Exact dimer ground states of a spin-(1, 1, ½, ½) chain with two dimers per cell

Each cell n ∈ ℤ has spins aₙ, bₙ, cₙ and dₙ of lengths 1, 1, ½ and ½ (ħ = 1), in that order. With Tₙ = aₙ + bₙ and Uₙ = cₙ + dₙ,

H = D + λV, D = Σₙ [0.5 Tₙ² + 0.5 Uₙ²], V = Σₙ [dₙ·Tₙ₊₁ + cₙ·Tₙ + aₙ₊₁·Uₙ + cₙ₊₁·Uₙ].

Singlets on these dimers have energy 0. Bracket the range −λ₋ ≤ λ ≤ λ₊ in which no state is lower.

Bounds are rounded outwards (lower ones down, upper ones up), but values after ≈ are rounded to the nearest. Percentages come from the printed bounds.

If C is a spin, or a sum of spins, outside a dimer of total spin T, and has length at most ℓ, then −r T²/2 ≤ C·T ≤ ℓ T²/2, with r = 1 for ℓ = ½ and ℓ + 1 otherwise, the triplet being the worst case. H ≥ 0 as long as each dimer's term in D pays for its terms in λV.

For λ > 0, the terms of V, grouped by dimer, obey (dₙ₋₁ + cₙ)·Tₙ ≥ −2 Tₙ²/2 and (aₙ₊₁ + cₙ₊₁)·Uₙ ≥ −(5/2) Uₙ²/2, so λ₊ ≥ 2/5. H is also the sum of the translates of

0.5 T₂² + 0.5 U₁² + λ[d₁·T₂ + c₂·T₂ + a₂·U₁ + c₂·U₁],

which on c₁…c₂ first turns negative at |λ| = 0.50397 for total spin ½, 1.0000 for 3/2 and 3.5987 for 5/2 (and no sooner for any other), so λ₊ ≥ 0.503.

Any state with ⟨λV⟩ < 0 wins once |λ| > ⟨D⟩/|⟨V⟩|. Trial states that gained little or nothing are left out. As a product state that repeats every two cells, couple d₁ + b₂ (spin 3/2) with a₂ to total spin ½, pointing down, so that ⟨d₁·a₂⟩ = −5/6, ⟨a₂·b₂⟩ = −5/3, ⟨dᶻ₁⟩ = −5/18, ⟨bᶻ₂⟩ = −5/9 and ⟨aᶻ₂⟩ = 1/3; likewise d₂ + b₃ with a₃, pointing up; point c₂ up and c₁ down. Per cell this has ⟨D⟩ = 11/9 and ⟨V⟩ = −11/6, so λ₊ ≤ 2/3. The best state of a finite run, with singlets elsewhere, gives λ₊ ≤ 0.6518 on c₁…d₂ (total spin 1), 0.6017 on c₁…b₃ (1) and 0.5809 on c₁…d₃ (1). Matrix-product states of bond dimension χ give λ₊ ≤ 1.4757/2.6482 ≤ 0.5573 (χ = 4), 1.2262/2.3363 ≤ 0.5249 (χ = 8) and 1.1358/2.1744 ≤ 0.5224 (χ = 16). Sharing each term among its copies in a cluster, equally or optimally, gives these lower bounds on λ₊:

best cluster tried of each length | equal shares | optimized | short of 0.5224 by | time
c₁…c₂ | 0.5039 | 0.5039 | 3.5% | 0.03 s
b₁…c₂ | 0.5039 | 0.5039 | 3.5% | 0.04 s
c₁…a₃ | 0.472 | 0.5039 | 3.5% | 0.07 s
c₁…b₃ | 0.475 | 0.505 | 3.3% | 0.2 s
c₁…c₃ | 0.5039 | 0.5154 | 1.3% | 0.9 s
b₁…c₃ | 0.5039 | 0.5154 | 1.3% | 8 s

So 0.5154 ≤ λ₊ ≤ 0.5224. The lower bound comes from the row c₁…c₃, and the upper from the state with χ = 16, by separate certificates that are not printed.

For λ < 0, the terms of −V, grouped by dimer, obey −(dₙ₋₁ + cₙ)·Tₙ ≥ −Tₙ²/2 and −(aₙ₊₁ + cₙ₊₁)·Uₙ ≥ −(3/2) Uₙ²/2, so λ₋ ≥ 2/3. H is also the sum of the translates of

0.5 T₂² + 0.5 U₁² + λ[d₁·T₂ + c₂·T₂ + a₂·U₁ + c₂·U₁],

which on c₁…c₂ first turns negative at |λ| = 0.8601 for total spin 3/2, 0.9090 for 5/2 and 1.1429 for 7/2 (and no sooner for any other), so λ₋ ≥ 0.86.

As a product state that repeats every cell, couple c₁ + a₂ (spin 3/2) with b₂ to total spin ½, pointing up, so that ⟨c₁·b₂⟩ = −5/6, ⟨a₂·b₂⟩ = −5/3, ⟨cᶻ₁⟩ = 5/18, ⟨aᶻ₂⟩ = 5/9 and ⟨bᶻ₂⟩ = −1/3; point d₁ up. Per cell this has ⟨D⟩ = 11/9 and ⟨V⟩ = 7/6, so λ₋ ≤ 22/21 ≈ 1.0476. Finite runs give λ₋ ≤ 1.0175 on c₁…d₂ (total spin 1), 0.9563 on c₁…b₃ (1) and 0.9177 on c₁…d₃ (1). Matrix-product states give λ₋ ≤ 1.3821/1.5569 ≤ 0.8878 (χ = 8), 1.2144/1.3735 ≤ 0.8842 (χ = 16) and 1.0213/1.1588 ≤ 0.8814 (χ = 32). Clusters give these lower bounds on λ₋:

best cluster tried of each length | equal shares | optimized | short of 0.8814 by | time
c₁…c₂ | 0.860 | 0.860 | 2.4% | 0.02 s
b₁…c₂ | 0.860 | 0.860 | 2.4% | 0.02 s
c₁…a₃ | 0.771 | 0.860 | 2.4% | 0.04 s
c₁…b₃ | 0.713 | 0.863 | 2.1% | 0.2 s
c₁…c₃ | 0.860 | 0.866 | 1.7% | 0.7 s
b₁…c₃ | 0.860 | 0.866 | 1.7% | 7 s

So 0.866 ≤ λ₋ ≤ 0.8814. The lower bound comes from the row c₁…c₃, and the upper from the state with χ = 32, by separate certificates that are not printed.